Ground-state bootstrap of a circuit of four Josephson junctions on three islands

Superconducting islands 1, 2 and 3 and the ground, 0, are joined by the junctions 1–3, 2–0, 2–3 (flux phase π/2) and 3–0. A junction of the default area, 1, has capacitance C and Josephson energy 0.5, in units of e²/2C. A further capacitance 2C joins each of 1–0, 2–0 and 3–0. H = 4nᵀc⁻¹n + V, where c is the capacitance matrix in units of C, nⱼ = −i ∂/∂φⱼ counts Cooper pairs, with no cut-off, and
  V = −0.5 cos φ₂ − 0.5 cos φ₃ − 0.5 cos(φ₁ − φ₃) + 0.5 sin(φ₂ − φ₃).
Bound the ground energy E₀ on both sides.

Bounds, including derived ones, are rounded outwards (lower ones down, upper ones up). Gaps and growth factors come from the printed numbers.

Here c = [3, 0, −1; 0, 4, −1; −1, −1, 5], so the charging energy is (76n₁² + 8n₁n₂ + 32n₁n₃ + 56n₂² + 24n₂n₃ + 48n₃²)/53. For an angle θ, write i[H, θ] = 2κm with [θ, m] = i, and V′ = i[m, V]. The stationarity of m sin tθ is the recursion 2κt⟨m cos tθ m⟩ = ⟨V′ sin tθ⟩ − ½κt³⟨cos tθ⟩. For instance, at t = 1:
  θ = φ₁ − φ₃: κ = 92/53, m = (15n₁ − 2n₂ − 8n₃)/23, V′ = (−2 sin φ₂ − 8 sin φ₃ + 23 sin(φ₁ − φ₃) + 6 cos(φ₂ − φ₃))/46
    ⟨m cos θ m⟩ = (1219 + 424⟨cos φ₁⟩ − 4232⟨cos(φ₁ − φ₃)⟩ + 318⟨sin(φ₁ − φ₂)⟩ + 106⟨cos(φ₁ + φ₂ − φ₃)⟩ − 424⟨cos(φ₁ − 2φ₃)⟩ − 106⟨cos(φ₁ − φ₂ − φ₃)⟩ − 1219⟨cos(2φ₁ − 2φ₃)⟩ + 318⟨sin(φ₁ + φ₂ − 2φ₃)⟩)/16928
  θ = φ₂: κ = 56/53, m = (n₁ + 14n₂ + 3n₃)/14, V′ = (14 sin φ₂ + 3 sin φ₃ − 2 sin(φ₁ − φ₃) + 11 cos(φ₂ − φ₃))/28
    ⟨m cos θ m⟩ = (742 − 1568⟨cos φ₂⟩ + 583⟨sin φ₃⟩ − 742⟨cos 2φ₂⟩ − 159⟨cos(φ₂ + φ₃)⟩ + 159⟨cos(φ₂ − φ₃)⟩ + 106⟨cos(φ₁ + φ₂ − φ₃)⟩ − 106⟨cos(φ₁ − φ₂ − φ₃)⟩ + 583⟨sin(2φ₂ − φ₃)⟩)/6272

For a real periodic F, H is the local energy ε = (H exp F)/exp F plus a positive form in the operators ∂ⱼ − ∂ⱼF. Take
  F = 0.28 cos φ₂ + 0.26 cos φ₃ + 0.22 cos(φ₁ − φ₃) − 0.24 sin(φ₂ − φ₃)
  ∂₁F = −0.22 sin(φ₁ − φ₃)
  ∂₂F = −0.28 sin φ₂ − 0.24 cos(φ₂ − φ₃)
  ∂₃F = −0.26 sin φ₃ + 0.22 sin(φ₁ − φ₃) + 0.24 cos(φ₂ − φ₃)
  ε = (−10435 − 2288 cos φ₁ − 13525 cos φ₂ + 2808 sin φ₂ − 17525 cos φ₃ − 3696 sin φ₃ − 7825 cos(φ₁ − φ₃) − 1584 sin(φ₁ − φ₂) + 2744 cos 2φ₂ + 1092 cos(φ₂ + φ₃) − 1092 cos(φ₂ − φ₃) + 9125 sin(φ₂ − φ₃) + 2028 cos 2φ₃ − 616 cos(φ₁ + φ₂ − φ₃) + 2288 cos(φ₁ − 2φ₃) + 616 cos(φ₁ − φ₂ − φ₃) − 3696 sin(2φ₂ − φ₃) − 2808 sin(φ₂ − 2φ₃) + 2783 cos(2φ₁ − 2φ₃) − 1584 sin(φ₁ + φ₂ − 2φ₃) − 2880 cos(2φ₂ − 2φ₃))/66250
A sum of squares proves ε ≥ −0.74, so E₀ ≥ −0.74.

At level L, an operator O combines products of up to L of V's exponentials, and of up to L − 1 with one nⱼ. Every state has ⟨O†O⟩ ≥ 0, and the ground state is stationary and has ⟨O†[H, O]⟩ ≥ 0 too. The least and greatest ⟨H⟩ that they allow bound E₀, by exactly checked semidefinite duals. The gap is from the lower bound to the best trial energy, relative to the energy gained from V, −E₀ ≈ 0.393.

L | operators | lower, from ⟨O†O⟩ alone | lower | upper | gap | seconds
1 | 12 | −0.584 | −0.475 | none | 0.21 | 0.1
2 | 62 | −0.404 | −0.39381 | 0.470 | 0.0024 | 42

Trial states give E₀ ≤ −0.296 (a product state) and E₀ ≤ −0.39288 (all |nⱼ| ≤ 9). The bootstrap's upper bound can't pass about −0.13, the ground energy with n shifted by (0.5, 0.5, 0), whose commutators are the same. With constraints left out at level 2:

restriction | lower | distance from the best trial energy grows by
only multiples of one term's angle | −0.3965 | ×3.9
no new operator uses φ₂ − φ₃ | −0.404 | ×12
no new operator uses φ₃ | −0.410 | ×18

The constraints bound other means too. The last two columns are uncertified.

mean of | certified at level 2, with ⟨H⟩ ≤ the trial energy | an optimum of ⟨O†O⟩ ≥ 0 at level 1 | product state
cos(φ₁ − φ₃) | [0.270, 0.300] | 0.42 | 0.10
cos φ₂ | [0.400, 0.433] | 0.49 | 0.44
sin(φ₂ − φ₃) | [−0.347, −0.323] | −0.42 | −0.18
cos φ₃ | [0.447, 0.483] | 0.52 | 0.52

With a flux phase of 0 on junction 2–3 instead, level 2 and a trial state put E₀ in [−0.4778, −0.4763], lower by at least 0.0824. With a flux phase of π on junction 2–3 instead, level 2 and a trial state put E₀ in [−0.28759, −0.28717], higher by at least 0.105. Second-order perturbation theory gives −0.4111, which is provably too low.